Delsarte–Yudin bounds for 18 particles on the sphere S¹⁵ with the long-range repulsion −r

N = 18 classical particles lie on the unit sphere in ℝ¹⁶, and r is the chord between two. The energy E sums −r over all 153 pairs, and E₀ is its minimum.

Bounds are rounded outwards (lower ones down, upper ones up). Gaps come from the printed bounds.

With t = x·y = 1 − r²/2, a pair has f(t) = −(2 − 2t)^(1/2). The zonal polynomials of S¹⁵ are P₁ = t, P₂ = (16t² − 1)/15, P₃ = (6t³ − t)/5, P₄ = (120t⁴ − 36t² + 1)/85, … By the addition theorem, each structure factor S_k = 1 + (1/9) Σ_pairs P_k(t) is a sum of squares. For h = Σ c_k P_k,
E = 162 c₀ − 9 h(1) + Σ_pairs (f − h) + 9 Σ_(k≥1) c_k S_k,
so E₀ ≥ 162 c₀ − 9 h(1) if h ≤ f and c₁, c₂, … ≥ 0.

Where should h touch f? The uniform moments are ⟨t^j⟩ = 0, 1/16, 0, … If S₁ to S_m vanished, a particle's 17 partners would have Σ t^j = 18⟨t^j⟩ − 1 = −1, 1/8, −1, … up to j = m. Rule m, the Gauss or Radau quadrature for these sums, puts w partners at each root t of a polynomial. As f's derivatives are nonnegative, its Hermite interpolant there is an h ≤ f. Each has c_k ≥ 0, and proves E₀ ≥ 9 Σ w f. The last column is the rule's own 1 + Σ w P_(m+1)(t), which no real configuration can make negative. All entries are calculated from the unrounded t and w.
m | polynomial | t (w) | f(t) | lower bound | S_(m+1)
1 | 17t + 1 | −1/17 (17) | −1.455 | −222.6478 | −0.071
2 | (t + 1)(128t + 7) | −1 (0.07), −0.055 (16.93) | −2.000, −1.452 | −222.5791 | 1.1
At m = 3, 8t² + 120t + 7 has a root outside (−1, 1). Rule 2 has S₄ = 1.3, S₅ = 0.87, S₆ = 1.0, S₇ = 0.94, S₈ = 1.1, and nothing negative up to k = 14, so by duality those degrees add nothing.

For an explicit h of degree 2, round the nodes to −1, −0.05, −0.05 (doubled where h is tangent). Calculated unrounded and shown to 6 decimals, f's divided differences are
order 0: −2, −1.449138, −1.449138
order 1: 0.579855, 0.690066
order 2: 0.116011
h = −2 + 0.579855(t + 1) + 0.116011(t + 1)(t + 0.05)
= −1.414344 + 0.701667t + 0.116011t²
= −1.407094 + 0.701667 P₁ + 0.10876 P₂.
Here f − h = (t + 1)(t + 0.05)² f⁽³⁾(ξ)/6 ≥ 0, h(1) = −0.596667 and E₀ ≥ −222.580.

The best of 1000 numerical descents has, numerically, the same distances around every particle. Its pairs lie at t = −1/8 (×72), 0 (×81), where f = −1.500, −1.414. Its verified energy gives −222.5791 ≤ E₀ ≤ −222.5512. Random positions average −214.581, so the correlation energy (the amount that the upper bound saves) is 7.970. Relative to the correlation energy, the gap is 1.2% at degree 1 and 0.35% at 2.

Of the remaining gap of 0.0279, Σ (f − h) supplies over 99.9% (all shares are uncertified, and from unrounded values). Here the trial's pairs are assigned to the relaxed optimum's nearest shell in t:
r | partners, relaxed | partners, trial | share of gap
1.452 | 16.9 | 17 | over 99.9%
2.000 | 0.074 | 0 | 0%
The S_k supply under 0.1%. Forbidding P_k at degree 2 adds the last column to the relative gap. A 0 means zero within the solvers' tolerance.
k | c_k | loss
1 | 0.701 | 1000%
2 | 0.108 | 0.86%
In every row, the relaxed S_k, trial S_k and share of gap are 0.

No slack term can exceed the gap, so a ground state has every r ≥ 1.03 (by interval bounds on the last f − h; the trial's least is 1.414) and S₁ ≤ 0.0279/(9c₁) ≤ 0.0045, or |Σx| ≤ 0.29.